A moment bootstrap for the spinless t–V model on the diamond lattice at n = 1/4

Spinless fermions move on an infinite three-dimensional lattice with sites A and B in each cell. Each cell's bonds, with the far end's cell offset in brackets, are A–B, B–A(1,0,0), B–A(0,1,0), B–A(0,0,1). Each site has four bonds.

  H = Σ_bonds [−t T_ij + V n_i n_j],

with T_ij = c†_i c_j + h.c. and n_i = c†_i c_i. Here t = 1 and V = 2. There are n = 1/4 fermions per site, or 1/2 per cell, and e is the ground-state energy per site. Which families of operators raise the lower bound on e most?

Bounds on e are rounded outwards (lower ones down, upper ones up), and a tiny safety margin can shift even round values. Gaps and percentages come from the rounded bounds.

For any operators O_a, the matrix ⟨O_a† O_b⟩ is positive semidefinite. The expectation values (moments) of a ground state averaged over the symmetries of H obey this. So the least energy of all symmetric moments that do, and that have the given density, is a lower bound, which a sum of squares certifies. Sites are named by position, so B100 is site B of cell (1,0,0). The equation of motion
  [c(A111), H] = −[c(B011) + c(B101) + c(B110) + c(B111)] + 2 [n(B011) + n(B101) + n(B110) + n(B111)] c(A111)
suggests which O to try.

Positive density matrices on single bonds, kept throughout, give e ≥ −1.0001. At that optimum the amplitudes g = ⟨c†_i c_j⟩ around a site have Σg² = 4 × 0.250² ≈ 0.250, above Pauli's limit ⟨n⟩(1 − ⟨n⟩) = 0.250 × 0.750 ≈ 0.188. Operators are taken from windows: those of radius 0 to 3, counted in bonds, around the sites A000 B000 A001 hold 3, 11, 33 and 68 sites. Taking as O every c_i and c†_i in the largest window gives −0.6529. With windows of radius 0, 1, 2 and 3 this bound is −1.0001, −0.7129, −0.6696 and −0.6529.

Upper bounds come from trial states. Uncorrelated sites, filled at random, have energy 0.25. A Hartree–Fock state with about equal densities on all sites gives e ≤ −0.4746. Separate rods holding 19/24 of the bonds, in matrix-product states of bond dimension 50, give e ≤ −0.4381. A gap is the distance from a lower bound to −0.4746, relative to the energy 0.25 + 0.4746 = 0.7246 gained over the uncorrelated sites.

Each round now tries every remaining family and keeps the best. One-site operators fill the window of radius 3, and the others that of radius 2, which has 42 bonds. Here a pair i, j is a bond; a triple i, j, k is any three connected sites; l is two bonds from i; ñ_i = n_i − ½. Adjoints are included. The 6-site ρ is the density matrix of the sites B000 A001 B001 A010 B010 A011. A ground state also has ⟨[H, O]⟩ = 0, which is tried for number-conserving O of low degree whose equation needs no new moments. Trials above a size limit were skipped. Each entry is the rise of the rounded lower bound, in percent of the distance 0.1783 from −0.6529 to the upper bound, and 0 stands for anything under 0.05.
family | new moments at first | round 1 | round 2 | round 3 | round 4 | round 5
{n_i, c†_i c_j} | 108 | 0 | 0.7 | 1.3 | kept | kept
c_i c_j | 23 | 0 | 0 | 0 | 0 | 0
ñ_i c_j | 139 | 30.5 | kept | kept | kept | kept
ñ_i ñ_j | 23 | 0 | 0 | 0 | 0.6 | kept
c_i c_j c_k | 102 | 0 | 0 | 0 | 0 | 0
c_i c_l | 113 | 0 | 0 | 0 | 0 | 0
ñ_i c_l | 565 | 0 | not tried | not tried | not tried | not tried
6-site ρ | 62 | 0.3 | 1.5 | kept | kept | kept
⟨[H, O]⟩ = 0 | 0 | no equations | 0.1 | 0.1 | 0.1 | 0.1
Once ñ_i c_j is in, the gain from 6-site ρ grows from 0.3% to 1.5%. Once ñ_i c_j is in, the gain from {n_i, c†_i c_j} grows from 0% to 0.7%.

In the ladder each row adds to those above it. The last columns are some uncertified means at one optimum. Sums and limits use their unrounded values.
added | moments | largest matrix | seconds for this solve alone | lower bound | gap | T_ij | n_i n_j | Σg² | Pauli's limit
bonds only | 3 | 2 | <0.1 | −1.0001 | 73% | 0.500 | 0.000 | 0.250 | 0.188
c_i | 33 | 68 | 0.1 | −0.6529 | 25% | 0.326 | 0.000 | 0.107 | 0.188
ñ_i c_j | 172 | 152 | 1 | −0.5985 | 17% | 0.310 | 0.005 | 0.096 | 0.188
6-site ρ | 223 | 152 | 1 | −0.5959 | 17% | 0.310 | 0.006 | 0.096 | 0.188
{n_i, c†_i c_j} | 322 | 153 | 2 | −0.5936 | 16% | 0.310 | 0.006 | 0.096 | 0.188
ñ_i ñ_j | 400 | 195 | 3 | −0.5926 | 16% | 0.310 | 0.007 | 0.096 | 0.188
⟨[H, O]⟩ = 0 | 400 | 195 | 2 | −0.5924 | 16% | 0.309 | 0.006 | 0.096 | 0.188
all the others at once | 1482 | 350 | 40 | −0.5703 | 13% | 0.307 | 0.011 | 0.094 | 0.188

From the bound −0.5924 after round 5, leaving out c_i costs 0.0676; ñ_i c_j costs 0.0317; 6-site ρ costs 0.0043; {n_i, c†_i c_j} costs 0.0033; ñ_i ñ_j costs 0.0010; ⟨[H, O]⟩ = 0 costs 0.0002.

The gap 0.0957 of the best bound splits among the terms of H by the difference of their uncertified means:
term | coefficient per site | mean in the bound | in the best trial state | part of the gap
T_ij | −2 | 0.3066 | 0.3133 | −0.013
n_i n_j | 4 | 0.0107 | 0.0380 | 0.109

Result: −0.5703 ≤ e ≤ −0.4746, a gap of 13%.